Casimir bounds for Ni₁₀Cr as an 11-site fragment of the body-centred cubic lattice

Sites 1…5, 7…11 are Ni²⁺ (s = 1); site 6 is Cr³⁺ (s = 3/2). H = Σ J Sᵢ·Sⱼ over 16 bonds (model values, cm⁻¹):
J = 20 on 1–2, 1–3, 2–4, 2–6, 2–7, 3–5, 3–6, 3–8, 4–9, 5–9, 6–9, 6–10, 7–10, 8–10, 9–11, 10–11
Bound E₀, the lowest of its 236,196 energies, by splitting H into solvable pieces.

Bounds, including those in the coupled state's steps, are rounded outwards (lower ones down, upper ones up). Gaps, the slack and its shares come from the printed numbers.

If H is a sum of pieces, E₀ is at least the sum of their lowest eigenvalues. S(A) sums the spins on the sites A, so S(A)² = Σ s(s+1) + 2Σ Sᵢ·Sⱼ. Two such spins of sizes a and b, coupled to c (written a ⊗ b → c), have S(A)·S(B) = [c(c+1) − a(a+1) − b(b+1)]/2. Images are under the 24 symmetries generated by (4 7)(5 8)(9 10), (2 3)(4 5)(7 8) and (1 4)(3 9)(8 11).

Minimizing each bond, E₀ ≥ −12×20×1×(1 + 1) − 4×20×1×(3/2 + 1) = −680. That would need S₂·S(1,4,6,7) = −3×2 − 2.5 = −8.5, below its minimum −5.5.

A star is a site with some of its neighbours. A linear program shares the couplings among stars:
  20 S₂·S(1,4,6,7) ≥ −20×1×(9/2 + 1) = −110; likewise S₃·S(1,5,6,8), S₉·S(4,5,6,11) and S₁₀·S(6,7,8,11)
So E₀ ≥ −4×110 = −440. Bicliques such as S(1,6)·S(2,3) gain nothing.

Any state's mean energy bounds E₀ from above. A collinear state with 2, 3, 9, 10 down satisfies every bond and gives −4×30 − 12×20 = −360. In a coupled state Sᵢ acts as gᵢS(A) (projection theorem), with g = 1 at first. Joining A to B adds the energy K times the product S(A)·S(B), where K = Σ J gᵢgⱼ over the bonds between them:
  Align S(1,4) to 2: g = 1/2.
  Align S(3,9) to 2: g = 1/2.
  Align S(6,7,8,11) to 9/2: g = 2/9 for s = 1 and 1/3 for s = 3/2.
  S(6,7,8,11) with S₁₀, 9/2 ⊗ 1 → 7/2: product (15.75 − 24.75 − 2)/2 = −5.5, K = 20×(1/3) + 3×20×(2/9) = 20, energy −110; g scales by (24.75 − 5.5)/15.75 = 11/9 and −2/9.
  S(1,4) with S(6,7,8,10,11), 2 ⊗ 7/2 → 11/2: product (35.75 − 6 − 15.75)/2 = 7, K = 0, energy 0; g scales by (6 + 7)/35.75 = 4/11 and 7/11.
  S(1,4,6,7,8,10,11) with S₂, 11/2 ⊗ 1 → 9/2: product (24.75 − 35.75 − 2)/2 = −6.5, K = 2×20×(2/11) + 20×(7/27) + 20×(14/81) = 14180/891, energy < −103.44556; g scales by (35.75 − 6.5)/24.75 = 13/11 and −2/11.
  S(1,2,4,6,7,8,10,11) with S₅, 9/2 ⊗ 1 → 11/2: product (35.75 − 24.75 − 2)/2 = 4.5, K = 0, energy 0; g scales by (24.75 + 4.5)/35.75 = 9/11 and 2/11.
  S(1,2,4…8,10,11) with S(3,9), 11/2 ⊗ 2 → 7/2: product (15.75 − 35.75 − 6)/2 = −13, K = 2×20×(234/1331)×(1/2) + 2×20×(2/11)×(1/2) + 2×20×(91/363)×(1/2) + 2×20×(182/1089)×(1/2) > 15.5088070, energy < −201.61449.
So E₀ ≤ −110 − 103.44556 − 201.61449 < −415.06, with S = 7/2.

method | certified E₀ | relative gap to −430.67
16 bonds | ≥ −680.00 | 58%
+ 61 stars | ≥ −440.00 | 2.2%
+ 6 bicliques | ≥ −440.00 | 2.2%
+ mixtures of S(A)², S(B)², S(A)·S(B) on pairs, ≤ 6 connected sites, stars or bicliques (<0.1 s) | ≥ −440.00 | 2.2%
SDP, ⟨O†O⟩ ≥ 0 for O linear in the spins (7 moments, <0.1 s) | ≥ −699.09 | 62%
SDP, O quadratic (107 moments, 0.1 s) | ≥ −431.81 | 0.26%
collinear | ≤ −360.00 | 16%
coupled | ≤ −415.06 | 3.6%
matrix-product state (80 multiplets kept, S = 7/2, 1 s) | ≤ −430.67 | 0

Uncertified ⟨Sᵢ·Sⱼ⟩, averaged over images, in the matrix-product state (coupled state in brackets): −1.22 (−1.16) on 1–2, −1.72 (−1.69) on 2–6. The last split's slack, −430.67 + 440 = 9.33, divides among its pieces by how far their means in that state (from unrounded correlations) exceed their minima:
piece | mean | minimum | share with images
20 S₂·S(1,4,6,7) | −107.67 | −110 | 100%